Casimir bounds for a Heisenberg magnet on an infinite decorated chain of four sites per cell

Site i has spin sᵢ and spin vector Sᵢ (ħ = 1). H is the sum of h over all shifts of the site numbers by multiples of 4. Enclose the ground-state energy per cell, e₀, for
  (a) h = S₁·S₃ + S₁·S₄ + S₁·S₅ + S₂·S₄ + S₄·S₆ + S₄·S₈, with spin 3/2 on sites 1, 3 and 4; 1/2 on site 2
  (b) h = 2S₁·S₃ + 3S₁·S₄ + 2S₁·S₅ + S₂·S₄ + S₄·S₆ + 2S₄·S₈, with all spins 5/2

Bounds are rounded outwards (lower ones down, upper ones up). Percentages come from the rounded numbers as printed.

(a) Giving each term its own lowest eigenvalue, e₀ ≥ −35/2. Larger blocks can do better, and the addition of angular momenta solves some of them. Translates of a term count as the same term.

If the spins of two groups of sites add up to p ≥ q, the scalar product of their spin vectors is at least −q(p + 1). Allowing stars (a site with some of its neighbours), write h as the sum of the left sides in
  (1/2)S₁·S₃ ≥ −(1/2)·(3/2)·(5/2) = −15/8
  (1/2)S₅·(S₁ + S₇ + S₈ + S₉) ≥ −(1/2)·(3/2)·7 = −21/4
  (1/2)S₆·(S₄ + S₈) ≥ −(1/2)·(1/2)·4 = −1
  (1/2)S₈·(S₄ + S₅ + S₆ + S₁₀ + S₁₂) ≥ −(1/2)·(3/2)·(13/2) = −39/8
The shared terms add up: 1/2 + 1/2 = 1 for S₁·S₃, S₁·S₄, S₄·S₆, S₂·S₄; (1/2)·2 = 1 for S₁·S₅, S₄·S₈. So e₀ ≥ −13.

Over all pairs of a group with total spin S, Σ Sᵢ·Sⱼ = [S(S+1) − Σ sᵢ(sᵢ+1)]/2. Allowing fully connected groups, write h as the sum of the left sides in
  (1/2)S₁·(S₃ + S₄) ≥ −(1/2)·(3/2)·4 = −3
  (1/2)S₅·(S₁ + S₇ + S₈ + S₉) ≥ −21/4
  S₄·S₆ + S₄·S₈ + S₆·S₈ ≥ (3/4 − 2·(15/4) − 3/4)/2 = −15/4
Here 1/2 + 1/2 = 1 for S₁·S₃, S₁·S₄; (1/2)·2 = 1 for S₁·S₅. So e₀ ≥ −12. Allowing bipartite blocks (two groups with every bond between them) gains nothing.

For an upper bound, take the state, repeated every eight sites, with
  S₃ + S₄ (spin 3) and S₂ coupled to spin 5/2 down, with scalar product −2 and ⟨S₂ᶻ⟩ = 5/14, ⟨S₃ᶻ⟩ = ⟨S₄ᶻ⟩ = −10/7
  S₁ᶻ = S₇ᶻ = S₈ᶻ = 3/2, S₅ᶻ = −3/2, S₆ᶻ = −1/2
In a group of sites at its largest spin p, Sᵢ acts as sᵢ/p times the group's spin, and an inner bond gives sᵢsⱼ. The moments follow from a rule: if spins p and q are coupled to total spin S with Sᶻ = S, the first has the mean z component [S(S+1) + p(p+1) − q(q+1)]/(2S + 2). A bond between separate factors of the state gives ⟨Sᵢᶻ⟩⟨Sⱼᶻ⟩. Two cells give e₀ ≤ [(3/2)·(−10/7) + (3/2)·(−10/7) + (3/2)·(−3/2) − 1 + (−10/7)·(−1/2) + (−10/7)·(3/2) + (−3/2)·(3/2) + (−3/2)·(3/2) + (−3/2)·(3/2) + (−1/2)·(3/2) + (3/2)·(5/14) + (3/2)·(−10/7)]/2 = −253/28 ≤ −9.0357.

Hence −12 ≤ e₀ ≤ −9.0357, a gap of 33% of the trial energy's depth below the spectrum's mean (at 0).

(b) Term by term, e₀ ≥ −385/4.

Allowing stars, write h as the sum of the left sides in
  S₁·(S₃ + S₄) ≥ −(5/2)·6 = −15
  S₅·(S₁ + S₇ + S₈ + S₉) ≥ −(5/2)·11 = −55/2
  S₈·(S₄ + S₅ + S₆ + S₁₀ + S₁₂) ≥ −(5/2)·(27/2) = −135/4
Here 1 + 1 = 2 for S₁·S₃; 1 + 1 + 1 = 3 for S₁·S₄; 1·2 = 2 for S₁·S₅, S₄·S₈. So e₀ ≥ −305/4 = −76.25.

Allowing fully connected groups, write h as the sum of the left sides in
  (1/2)S₁·S₄ ≥ −(1/2)·(5/2)·(7/2) = −35/8
  S₁·(S₃ + S₄) ≥ −15
  S₅·(S₁ + S₇ + S₈ + S₉) ≥ −55/2
  (1/2)S₈·(S₄ + S₅ + S₁₂) ≥ −(1/2)·(5/2)·(17/2) = −85/8
  S₄·S₆ + S₄·S₈ + S₆·S₈ ≥ (3/4 − 3·(35/4))/2 = −51/4
Here 1/2 + 1 + 1 + 1/2 = 3 for S₁·S₄; 1 + 1 = 2 for S₁·S₃; 1·2 = 2 for S₁·S₅; (1/2)·2 + 1 = 2 for S₄·S₈. So e₀ ≥ −281/4 = −70.25. Allowing bipartite blocks gains nothing.

For an upper bound, take the state, repeated every eight sites, with
  S₃ + S₄ + S₅ (spin 15/2) and S₁ coupled to spin 5 up, with scalar product −85/4 and ⟨S₁ᶻ⟩ = −25/12, ⟨S₃ᶻ⟩ = ⟨S₄ᶻ⟩ = ⟨S₅ᶻ⟩ = 85/36
  S₂ᶻ = S₆ᶻ = 5/2, S₇ᶻ = S₈ᶻ = −5/2
Two cells give e₀ ≤ [2·(−85/12) + 3·(−85/12) + 2·(−85/12) + (5/2)·(85/36) + (85/36)·(5/2) + 2·(85/36)·(−5/2) + 2·(85/36)·(−5/2) + 3·(85/36)·(−5/2) + 2·(85/36)·(−25/12) + (5/2)·(−5/2) + (−5/2)·(5/2) + 2·(−5/2)·(85/36)]/2 = −6115/108 ≤ −56.6203.

Hence −70.25 ≤ e₀ ≤ −56.6203, a gap of 24% of the trial energy's depth below the spectrum's mean (at 0).